Rydberg blockade on a 25-site patch of the square lattice, at detuning Δ = 1.5

25 atoms sit on a square grid of spacing 1 (dots are empty):
  .  1  2  3  4  .
  .  5  6  7  8  .
  .  9 10 11 12  .
 13 14 15 16 17  .
  . 18 19 20 21 22
  . 23 24 25  .  .
A radius of 2.1 blockades 98 pairs. No such pair may be doubly excited. In units of half the Rabi frequency, H = −Σ σˣᵢ − Δk on the allowed configurations, where k counts excited atoms and Δ = 1.5. Bound the lowest energy E₀.

Bounds, including those on Hψ/ψ, ⟨k⟩ and the cliques' levels, are rounded outwards (lower ones down, upper ones up). Widths come from the printed bounds.

Keeping the blockade only inside the cliques {1,2,5,6}, {3,4,8}, {7,10,11,12,16}, {9,13,14,15,18}, {17,20,21,22}, {19,23,24,25} enlarges the space, which can only lower the energy. Each clique is then a superatom whose drive grows as √size, with lowest level −(1.5 + √(2.25 + 4×5))/2 > −3.109, −(1.5 + √(2.25 + 4×4))/2 > −2.887 and −(1.5 + √(2.25 + 4×3))/2 > −2.638, so E₀ ≥ −2×3.109 − 3×2.887 − 2.638 = −17.517.

Off-diagonal elements are ≤ 0, so E₀ ≥ min Hψ/ψ for any ψ > 0 (Barta). The N(k) configurations with k excitations leave at most F(k) atoms free to be excited. Take ψ = 0.7ᵏ. Then Hψ/ψ (last column) is lowest for an excited set that leaves the most free:
k | N | such a set | its free atoms | F | −k/0.7 − 1.5k − 0.7F ≥
0 | 1 | {} | {1…25} | 25 | −17.5
1 | 25 | {22} | {1…16,18,19,23,24,25} | 21 | −17.63
2 | 202 | {13,22} | {1…8,10,11,12,16,19,23,24,25} | 16 | −17.06
3 | 653 | {13,22,23} | {1…8,10,11,12,16} | 12 | −17.19
4 | 858 | {1,4,10,13} | {17,20…25} | 7 | −16.62
5 | 423 | {1,4,10,13,23} | {17,20,21,22} | 4 | −17.45
6 | 59 | {1,4,10,13,17,23} | {} | 0 | −17.58
So this ψ gives E₀ ≥ −17.63. From above, ψ = 0.85ᵏ weights the rows by N×0.7225ᵏ ≈ 1, 18.1, 105, 246, 234, 83.3, 8.39. The unrounded weights give ⟨k⟩ ≥ 3.403, so E₀ ≤ −(1.5 + 2/0.85)⟨k⟩ ≤ −13.11.

Now let ψ be any function of k. Barta gives E₀ ≥ −17.09 if every ratio r(k) = ψ(k+1)/ψ(k) has F(k)r(k) ≤ 17.09 − 1.5k − k/r(k−1). Rounding each down:
  r(0) = 17.09/25 → 0.6836
  r(1) = (17.09 − 1.5 − 1/0.6836)/21 → 0.6727
  r(2) = (17.09 − 3 − 2/0.6727)/16 → 0.6948
  r(3) = (17.09 − 4.5 − 3/0.6948)/12 → 0.6893
  r(4) = (17.09 − 6 − 4/0.6893)/7 → 0.7552
  r(5) = (17.09 − 7.5 − 5/0.7552)/4 → 0.7423
and finally 17.09 − 9 − 6/0.7423 ≈ 0.0070 ≥ 0. This is a tridiagonal eigenproblem with squared off-diagonals (k+1)F(k) = 25, 42, 48, 48, 35, 24. Rayleigh's upper bound replaces F(k) by its mean (k+1)N(k+1)/N(k), giving 25, 2²×202/25 ≈ 32.3, 3²×653/202 ≈ 29.1, 4²×858/653 ≈ 21.0, 5²×423/858 ≈ 12.3, 6²×59/423 ≈ 5.02.

Barta's and Rayleigh's bounds, each optimized separately, with parameters counted after symmetry and widths relative to the 5.2336 that driving provably gains below −9:
  ψ(k), from the two tridiagonal eigenvalues (6 parameters): [−17.0890, −13.2612], 73%
  a factor per excited atom (25 parameters, 0.2 s): [−17.1579, −14.1042], 58%
  × a function of k (30 parameters, 0.2 s): [−15.9264, −14.1245], 34%
  × a factor per free atom (53 parameters, 0.8 s): [−14.7543, −14.2149], 10%
  eigenvector (all 2221 configurations): [−14.2337, −14.2336]

Elsewhere ψ(k) gives [−5.14, −4.53] at Δ = −4, [−11.95, −9.29] at Δ = 0, [−19.17, −15.15] at Δ = 2 and [−121.19, −120.25] at Δ = 20. For large Δ the ends approach −6Δ − 24/Δ and −6Δ − 5.02/Δ.